Finite-size gap criteria for a 6-state chain with a matrix-product ground state

On an infinite chain with the states |0⟩, |1⟩, |2⟩, |3⟩, |4⟩, |5⟩, Ω has amplitudes ⋯A(s₁)A(s₂)⋯, where
A(0) = [[2,0,0], [0,0,0], [0,0,2]]
A(1) = [[0,0,0], [1,0,0], [0,0,0]]
A(2) = [[0,0,0], [0,0,0], [0,1,0]]
A(3) = [[0,0,1], [0,0,0], [0,0,0]]
A(4) = [[0,0,0], [0,1,0], [0,0,1]]
A(5) = [[0,1,0], [0,0,−2], [0,0,0]]
In H = Σhᵢ, each h projects 2 adjacent sites on the kernel of their density matrix in Ω. Bound the bulk gap Δ.

All bounds are rounded outwards (lower ones down, upper ones up). The factor after “at least” comes from the printed bounds, and is rounded down.

The entries of A(s₁)A(s₂) give the 2-site states that occur in Ω:
(1,1): 4|00⟩ + |51⟩
(1,2): 2|05⟩ + |32⟩ + |54⟩
(1,3): 2|03⟩ + 2|30⟩ + |34⟩ − 2|55⟩
(2,1): 2|10⟩ + |41⟩
(2,2): |15⟩ + |44⟩ − 2|52⟩
(2,3): |13⟩ − 2|45⟩ − 4|50⟩ − 2|54⟩
(3,1): |21⟩
(3,2): 2|02⟩ + |24⟩ + |42⟩
(3,3): 4|00⟩ + 2|04⟩ − 2|25⟩ + 2|40⟩ + |44⟩
They span 9 of 36 dimensions. Products of length 2 span all 3×3 matrices and 3 sites have exactly 9 zero-energy states. So on any longer stretch those differ only by their end indices, and Ω is the infinite chain's only one. The range of h is the orthogonal complement, spanned by these vectors:
|01⟩; |11⟩; |12⟩; |14⟩; |20⟩; |22⟩; |23⟩; |31⟩; |33⟩; |35⟩; |43⟩; |53⟩
|04⟩ + |25⟩; |04⟩ − |40⟩; 2|15⟩ + |52⟩; |04⟩ − 2|44⟩ − |52⟩; |00⟩ + |25⟩ − |40⟩ − 4|51⟩
|24⟩ − |42⟩; |02⟩ − |24⟩ − |42⟩
|03⟩ − |30⟩; |03⟩ + |55⟩; |03⟩ − 2|34⟩
|32⟩ + |45⟩ − |54⟩; |05⟩ − |32⟩ + |45⟩ − |54⟩; |32⟩ − |45⟩ + |50⟩ − |54⟩; 2|13⟩ + |45⟩
|10⟩ − 2|41⟩

H² is H plus anticommutators, and only those of overlapping terms can be negative. Projectors obey {h₁,h₂} ≥ −c(h₁ + h₂), where c² is the largest eigenvalue x < 1 of h₁h₂. Its distinct blocks with such an x above 0:
On the 39 states connected to |000⟩ h₁ and h₂ have ranks 26 and 26; x = 0.552
On the 35 states connected to |001⟩ h₁ and h₂ have ranks 24 and 24; x = 0.653
On the 28 states connected to |003⟩ h₁ and h₂ have ranks 21 and 21; x = 0.555
On the 36 states connected to |005⟩ h₁ and h₂ have ranks 26 and 25; x = 0.713
On the 4 states connected to |021⟩ h₁ and h₂ have ranks 2 and 1; 3x − 2 = 0; x = 2/3
On the 5 states connected to |022⟩ h₁ and h₂ have ranks 4 and 4; (36x − 1)(x − 1)³ = 0; x = 1/36
On the 7 states connected to |033⟩ h₁ and h₂ have ranks 6 and 6; (169x − 16)(x − 1)⁵ = 0; x = 16/169
On the 16 states connected to |035⟩ h₁ and h₂ have ranks 13 and 13; (x − 1)¹⁰(900601x² − 453476x + 37632) = 0; x = 0.399
On the 4 states connected to |102⟩ h₁ and h₂ have ranks 3 and 3; (15x − 8)(x − 1)² = 0; x = 8/15
So c ≤ 0.845: H² ≥ (1 − 2c)H has coefficient −0.69 and fails.

Finite-size criteria. Let εₘ be the least nonzero level of m consecutive terms. Here ε₃ ≥ 0.1014, so for weights wⱼ the translates of (Σwⱼhⱼ)² sum to at least ε₃(Σwⱼ)²H/3, by Cauchy–Schwarz. That sum counts the products of terms n apart with weight qₙ = Σwⱼwⱼ₊ₙ. Compared with q₁H², it lacks only products of commuting terms, which are ≥ 0, and h² = h bounds its excess.
Knabe's flat weights: w = (1, 1, 1), q = (3, 2, 1), so 2H² + H ≥ (3²/3)·0.1014H, which is empty unless ε₃ > 1/3.
Gosset and Mozgunov's j(m + 1 − j): w = (3, 4, 3), q = (34, 24, 9), so 24H² + 10H ≥ (10²/3)·0.1014H, which is empty unless ε₃ > 3/10.

The transfer map E(X) = ΣA(s)XA(s)ᵀ is [[4,1,1], [1,1,4], [0,1,5]] on X₁₁,X₂₂,X₃₃, [[0,−2], [0,1]] on X₁₂,X₂₃ (likewise transposed) and 4 on X₁₃ (likewise transposed). From x³(x − 1)²(x − 4)³(x − 6) = 0 its top eigenvalue is λ = 6, with left eigenvector L = diag(1, 2, 9) and right R = diag(1, 1, 1). The next in modulus is 4, so the correlation length is 2.47.

One site has density matrix [[40,0,0,0,18,0], [0,2,0,0,0,0], [0,0,9,0,0,0], [0,0,0,1,0,0], [18,0,0,0,11,0], [0,0,0,0,0,9]]/72. A single mode Σₓe^(ikx)(Oₓ − ⟨O⟩)Ω is orthogonal to Ω, so Δ is at most its energy f/S, where f and S are the Fourier sums over all x of ⟨O₀†HOₓ⟩ and of the connected Cₓ = ⟨O₀†Oₓ⟩. The 9 best distinct bounds from the |s⟩⟨t|, with k the best multiple of π/2 or π/3 for each O:
O | ⟨O⟩ | C₀, C₁, C₂ | f | k | S | Δ ≤
|0⟩⟨0| | 5/9 | 20/81, 5/81, 0 | 0.2087 − 0.03628 cos k | 0 | 10/27 | 0.466
|0⟩⟨2| | 0 | 1/8, 0, 0 | 0.0863 − (21/1405) cos k | 0 | 1/8 | 0.571
|0⟩⟨3| | 0 | 1/72, 1/108, 1/162 | 0.00404 + (53/75870) cos k | 0 | 5/72 | 0.0683
|0⟩⟨4| | 1/4 | 13/144, 1/48, 1/144 | 0.0866 − 0.00729 cos k | 0 | 25/144 | 0.457
|1⟩⟨1| | 1/36 | 35/1296, −1/1296, 0 | 0.01773 − (1/135) cos k | 0 | 11/432 | 0.406
|1⟩⟨5| | 0 | 1/8, 0, 0 | 0.101 − 0.0298 cos k | 0 | 1/8 | 0.570
|5⟩⟨0| | 0 | 5/9, 0, 1/162 | 0.419 − (290/1971) cos k | 0 | 77/135 | 0.477
|5⟩⟨3| | 0 | 1/72, 0, 0 | 0.00982 − (5/7884) cos k | 0 | 1/72 | 0.662
|5⟩⟨4| | 0 | 11/72, 1/54, 1/324 | 0.1313 − 0.01242 cos k | 0 | 71/360 | 0.603
Optimizing a plane wave of one tensor B that replaces the A's on 1, 2 sites (45, 270 parameters, 0.3 s) gives Δ ≤ 0.0530, 0.0450 at k = 0.

The lower bounds from each length follow, but no length makes a finite-size criterion positive. A semidefinite program also looks for a γ for which H² − γH splits into positive m-term pieces and positive distant products, so Δ ≥ γ.
m | largest matrix | εₘ ≥ | unknowns in the program | γ | seconds
2 | 39 | 0.1553 | 47 | fails (≈ −0.27) | 0.2
3 | 218 | 0.1014 | 2442 | fails (≈ −0.0043) | 13

So Δ ≤ 0.0450, and none of these lower bounds is positive. The level ε₃ exceeds Δ by a factor of at least 2.2.